A lower bound worked in full for HSB⁻ with B–S–H at 165°, (3e, 3o)

The model geometry is Cs, with these bond lengths in Å: B–S 1.79; S–H 1.46. Angle: H–S–B 113°. From there the angle B–S–H is set to 165°. H is the Coulomb Hamiltonian of 3 electrons in the 3 natural orbitals of a ²A′ CASSCF/cc-pVDZ solution, with 10 inner orbitals (9 a′, 1 a″) kept full.

Orbitals (Cs labels; main atomic weights):
1 (a″): π(B–S); S 3p 84%, B 2p 16%
2 (a′): σ*(S–H); H 1s 49%, B 2p 20%, non-valence 11%
3 (a″): π*(B–S); B 2p 63%, S 3p 14%, non-valence 23%

With E_pq = Σ_σ a†_pσ a_qσ, and leaving out the constant energy of the nuclei and inner orbitals, H = Σ h_pq E_pq + ½ Σ (pq|rs)(E_pq E_rs − δ_qr E_ps). The integrals below, rounded to whole millihartrees (mEh), define this finite model, whose lower bounds say nothing about the continuum. Those not related to them by permutation symmetry are zero.
h₁₁ = −863, h₂₂ = −583, h₃₃ = −454, h₁₃ = −105
(11|11) = 414, (22|22) = 355, (33|33) = 375, (11|22) = 294, (11|33) = 361, (22|33) = 278
(12|12) = 15, (13|13) = 81, (23|23) = 17
(11|13) = 63, (12|23) = 10, (13|22) = 42, (13|33) = 20

Enclose its lowest doublet energy E by a trial state and a certificate short enough to check.

Energy bounds are rounded outwards (lower ones down, upper ones up), and floors on eigenvalues and the certificate's constant are rounded down. Gaps come from the printed energies.

The determinant Φ with occupations |210⟩ has E₀ = 2h₁₁ + h₂₂ + (11|11) + 2(11|22) − (12|12) = −1322. These orthogonal functions have its spin:
E₃₁²Φ/2, with coupling to Φ (13|13) = 81, lies −2h₁₁ + 2h₃₃ − (11|11) + (33|33) − 2(11|22) + 2(22|33) + (12|12) − (23|23) = 745 above it
E₃₂E₂₁Φ, with squared norm 2 and coupling to Φ h₁₃ + (11|13) + (12|23) + (13|22) = 10
On Φ and these, H − E₀ has the lower triangle [0; 81, 745; 10, −63, 648]. The coefficients 1, −0.11, −0.03 give E ≤ −1322 − 9.2381/1.0139 ≤ −1331.11. Full CI, which is numerically exact, gives E ≤ −1331.313, so the correlation energy E₀ − E is 9.313 mEh.

On 3 electrons, H is a sum over pairs of K = (h + h′)/2 + v, where h and h′ act on the pair's two electrons and v is their repulsion. A doublet has on average 1.5 singlet and 1.5 triplet pairs. Each costs at least K's lowest eigenvalue for its spin (the D condition). The normalized pair 11 has 2×(−863)/2 + 414 = −449.0, and 12 has (−863 − 583)/2 + 294 ± 15. Here are K's blocks, as rounded lower triangles, each with a floor on its eigenvalues that was proved by exact elimination.
Singlet 11, 13, 22, 33: [−449.0; 14.8, −216.5; 15.0, 14.1, −228.0; 81.0, −46.0, 17.0, −79.0] ≥ −468.7
Singlet 12, 23: [−414.0; −0.5, −223.5] ≥ −414.1
Triplet 12, 23: [−444.0; 20.5, −257.5] ≥ −446.3
Triplet 13: −378.5
So E ≥ −1.5×468.7 − 1.5×446.3 = −1372.5, a gap of 442% of the correlation energy.

Holes give the Q condition. The full shell has the Fock elements F₁₁ = −863 + 414 + 2×294 − 15 + 2×361 − 81 = 765, F₂₂ = −583 + 355 + 2×294 − 15 + 2×278 − 17 = 884, F₃₃ = −454 + 375 + 2×361 − 81 + 2×278 − 17 = 1101 and F₁₃ = 52, and the energy tr(h + F) = 850. Its 3 holes have −F for h and the same repulsion, and form 1.5 singlet and 1.5 triplet pairs.
Singlet 11, 13, 22, 33: [−351.0; 52.3, −491.0; 15.0, 14.1, −529.0; 81.0, −8.5, 17.0, −726.0] ≥ −745.2
Singlet 12, 23: [−515.5; 26.0, −697.5] ≥ −701.2
Triplet 12, 23: [−545.5; −6.0, −731.5] ≥ −731.7
Triplet 13: −653.0
So E ≥ 850 − 1.5×745.2 − 1.5×731.7 ≥ −1365.4, a gap of 366%.

Subtracting squares first does better. Let γ_pq = ⟨E_pq⟩ and Γ_pq,rs = Σ_στ ⟨a†_pσ a†_qτ a_sτ a_rσ⟩ = Γ_qp,sr = Γ_rs,pq in a real state, so that ⟨H⟩ = Σ h_pq γ_pq + ½ Σ (pr|qs) Γ_pq,rs. ‖B‖² is ⟨B†B⟩ summed over any spin components, P†_pq = a†_p↑a†_q↓ + a†_q↑a†_p↓ (one term if p = q), and σ_pq = a†_p σ a_q with Pauli's matrices.
s₁ = ‖P†₁₃ + 0.19P†₁₁ + 0.02P†₃₃‖² = 2.0365 − 1.0361γ₁₁ − 1.0004γ₃₃ − 0.42γ₁₃ + 0.01805Γ₁₁,₁₁ + Γ₁₃,₁₃ + Γ₁₃,₃₁ + 0.0002Γ₃₃,₃₃ + 0.38Γ₁₁,₁₃ + 0.0038Γ₁₁,₃₃ + 0.04Γ₁₃,₃₃
s₂ = ‖σ₁₃ − 0.11σ₃₁ − 0.05σ₂₂‖² = 0.0363γ₁₁ + 0.0075γ₂₂ + 3γ₃₃ − 2.0242Γ₁₃,₁₃ − 1.0121Γ₁₃,₃₁ − 0.0075Γ₂₂,₂₂ + 0.66Γ₁₁,₃₃ + 0.178Γ₁₂,₂₃ + 0.089Γ₁₂,₃₂
s₃ = ‖P†₂₂ + 0.2P†₁₁‖² = 1.04 − 0.04γ₁₁ − γ₂₂ + 0.02Γ₁₁,₁₁ + 0.5Γ₂₂,₂₂ + 0.2Γ₁₁,₂₂
s₄ = ‖P†₁₁ − 0.2P†₁₃ + 0.11P†₃₃‖² = 1.0921 − 1.04γ₁₁ − 0.0521γ₃₃ + 0.444γ₁₃ + 0.5Γ₁₁,₁₁ + 0.04Γ₁₃,₁₃ + 0.04Γ₁₃,₃₁ + 0.00605Γ₃₃,₃₃ − 0.4Γ₁₁,₁₃ + 0.11Γ₁₁,₃₃ − 0.044Γ₁₃,₃₃

In ⟨H⟩ − 183.4s₁ − 110.5s₂ − 68.2s₃ − 33.4s₄, these coefficients change:
constant: −2.0365×183.4 − 1.04×68.2 − 1.0921×33.4 ≥ −480.9
γ₁₁: −863 + 1.0361×183.4 − 0.0363×110.5 + 0.04×68.2 + 1.04×33.4 ≈ −639.53
γ₂₂: −583 − 0.0075×110.5 + 68.2 ≈ −515.63
γ₃₃: −454 + 1.0004×183.4 − 3×110.5 + 0.0521×33.4 ≈ −600.29
γ₁₃: −210 + 0.42×183.4 − 0.444×33.4 ≈ −147.8
Γ₁₁,₁₁: 207 − 0.01805×183.4 − 0.02×68.2 − 0.5×33.4 ≈ 185.63
Γ₁₃,₁₃: 361 − 183.4 + 2.0242×110.5 − 0.04×33.4 ≈ 399.94
Γ₁₃,₃₁: 81 − 183.4 + 1.0121×110.5 − 0.04×33.4 ≈ 8.1
Γ₂₂,₂₂: 177.5 + 0.0075×110.5 − 0.5×68.2 ≈ 144.23
Γ₃₃,₃₃: 187.5 − 0.0002×183.4 − 0.00605×33.4 ≈ 187.26
Γ₁₁,₁₃: 126 − 0.38×183.4 + 0.4×33.4 ≈ 69.67
Γ₁₁,₂₂: 15 − 0.2×68.2 = 1.36
Γ₁₁,₃₃: 81 − 0.0038×183.4 − 0.66×110.5 − 0.11×33.4 ≈ 3.7
Γ₁₂,₂₃: 20 − 0.178×110.5 ≈ 0.33
Γ₁₂,₃₂: 84 − 0.089×110.5 ≈ 74.17
Γ₁₃,₃₃: 40 − 0.04×183.4 + 0.044×33.4 ≈ 34.13
Sharing each, unrounded, among its equal moments gives new integrals, and a new K.
Singlet 11, 13, 22, 33: [−268.28; −2.99, −211.87; 1.36, 14.14, −227.17; 3.70, −28.12, 17.00, −225.76] ≥ −268.62
Singlet 12, 23: [−268.58; 0.30, −262.96] ≥ −268.60
Triplet 12, 23: [−298.58; 0.03, −296.96] ≥ −298.59
Triplet 13: at least −228.07
So E ≥ −480.9 − 1.5×268.62 − 1.5×298.59 ≥ −1331.72, a gap of 4.4%, and with the short trial state −1331.72 ≤ E ≤ −1331.11.

What each square buys, with the weights optimized afresh each time:
square | E ≥ with those up to it | E ≥ with all but it
s₁ | −1342.5 | −1363.9
s₂ | −1336.6 | −1342.5
s₃ | −1331.9 | −1336.6
s₄ | −1331.7 | −1331.9

A semidefinite program over all squares of aa, a†a† and a†a (DQG) certifies −1331.459 (a gap of 1.6%, in 0.01 s). Adding T1 and T2′, the sums of two squares of cubic operators whose three-electron terms cancel, gives −1331.314 (exact but for rounding).